The monomer–dimer gas on the simple cubic lattice with second neighbours

The infinite simple cubic lattice with second neighbours has a site at each integer (r₁,r₂,r₃). Bonds join sites that differ by (1,0,0), (0,1,0), (0,0,1), (1,−1,0), (1,1,0), (1,0,−1), (1,0,1), (0,1,−1) or (0,1,1). Dimers cover bonds, no two sharing a site, with activity z = 1. Bound the pressure p = lim (ln Z)/N per site.

Bounds are rounded outwards (lower ones down, upper ones up), and the gaps between them come from the printed numbers.

By Heilmann–Lieb the matching polynomial's roots are real, with squares x ≤ 4(18 − 1) = 68. So p is the mean of g(x) = ½ ln(1 + x), whose derivatives alternate in sign. By Godsil, ⟨xᵏ⟩ counts closed walks of length 2k on the tree of self-avoiding paths.

From any site, the paths of 1, 2, … steps number 18, 306, 5082, 83322, and the closed walks of 2, 4, … steps 18, 18² + 18×17 = 630, 18³ + 2×18×306 + 18×17² + 5082 = 27132, then 1295286 and 65768028.
With 20 rings of 3 bonds per cell, the mean first departs from that on the tree of all non-reversing paths at k = 3: 27252 − 6×20 = 27132.

For k = 0, 1, …, the moments mₖ = ⟨xᵏ⟩ begin 1, 18, 630, 27132, 1295286, 65768028, 3478971972. The means of (68 − x)xᵏ begin 50, 594, 15708, 549690, 22311420, 993253932.

A Gauss, Radau or Lobatto rule replaces the spectrum by a few weighted nodes with the same moments up to order K, fixing none, one or both ends of x's range as nodes. The others are the roots of a polynomial that is orthogonal under the weight which vanishes at those ends. The rule integrates a Hermite interpolant of g, whose remainder has one sign, so rules with a node at 0 give lower bounds and the others upper bounds.
K = 1: Lobatto gives (25/34) g(0) + (9/34) g(68), so p ≥ 0.560.
   Gauss gives g(18), so p ≤ 1.473.
K = 2: Radau gives (17/35) g(0) + (18/35) g(35), so p ≥ 0.921.
   Radau gives 0.89095 g(297/25) + (153/1403) g(68) ≈ 1.1385 + 0.2309, so p ≤ 1.370.
K = 3: Lobatto gives 0.4050 g(0) + 0.5405 g(238/9) + (63/1156) g(68) ≈ 0 + 0.895 + 0.115, so p ≥ 1.010.
   Gauss, from the roots of 51x² − 2632x + 15246, gives 0.7037 g(6.649) + 0.2963 g(44.96) ≈ 0.716 + 0.567, so p ≤ 1.283.
K = 4: Radau, from the roots of 2541x² − 172833x + 2219021, gives 0.3194 g(0) + 0.49311 g(17.18) + 0.18745 g(50.84) ≈ 0 + 0.715 + 0.370, so p ≥ 1.085.
   Radau, from the roots of 36047x² − 1512829x + 6647883, gives 0.6225 g(4.987) + 0.3473 g(36.98) + 0.03018 g(68) ≈ 0.557 + 0.632 + 0.064, so p ≤ 1.253.

Gaps are relative to the last row's midpoint, p ≈ 1.17.
K | p ≥ | p ≤ | gap/p
5 | 1.111 | 1.224 | 9.7%
6 | 1.136 | 1.211 | 6.4%
These rules and 6 exact moments took 1 s. The Mayer series begins 9 − 315/2 + 4522 − 647643/4 ≈ −157537, with growing terms. At K = 6, knowing only x ≤ 136 gives p ≤ 1.219, and having no ceiling p ≤ 1.224, which multiply the gap by 1.1 and 1.2.

The covered share of the sites is ρ = ⟨zx/(1 + zx)⟩. Its derivatives in x alternate too, and the rules without the top node are Padé approximants. These are the first few.
ρ ≤ 18z/(1 + 18z) ≤ 0.9474
ρ ≥ 18z/(1 + 35z) = 0.5000
ρ ≤ (918z + 15246z²)/(51 + 2632z + 15246z²) ≤ 0.9016
ρ ≥ (45738z + 1510164z²)/(2541 + 172833z + 2219021z²) ≥ 0.6498
K = 6 gives 0.71 ≤ ρ ≤ 0.86. The Bethe approximation, which ignores rings, gives p ≈ 1.1764, and that is not excluded by the bounds. As z → ∞, the upper rule for ½⟨ln x⟩ puts the entropy of close-packed dimers at most 1.1277 per site, where the Brègman–Kahn–Lovász bound ln(18!)/36 is 1.0110.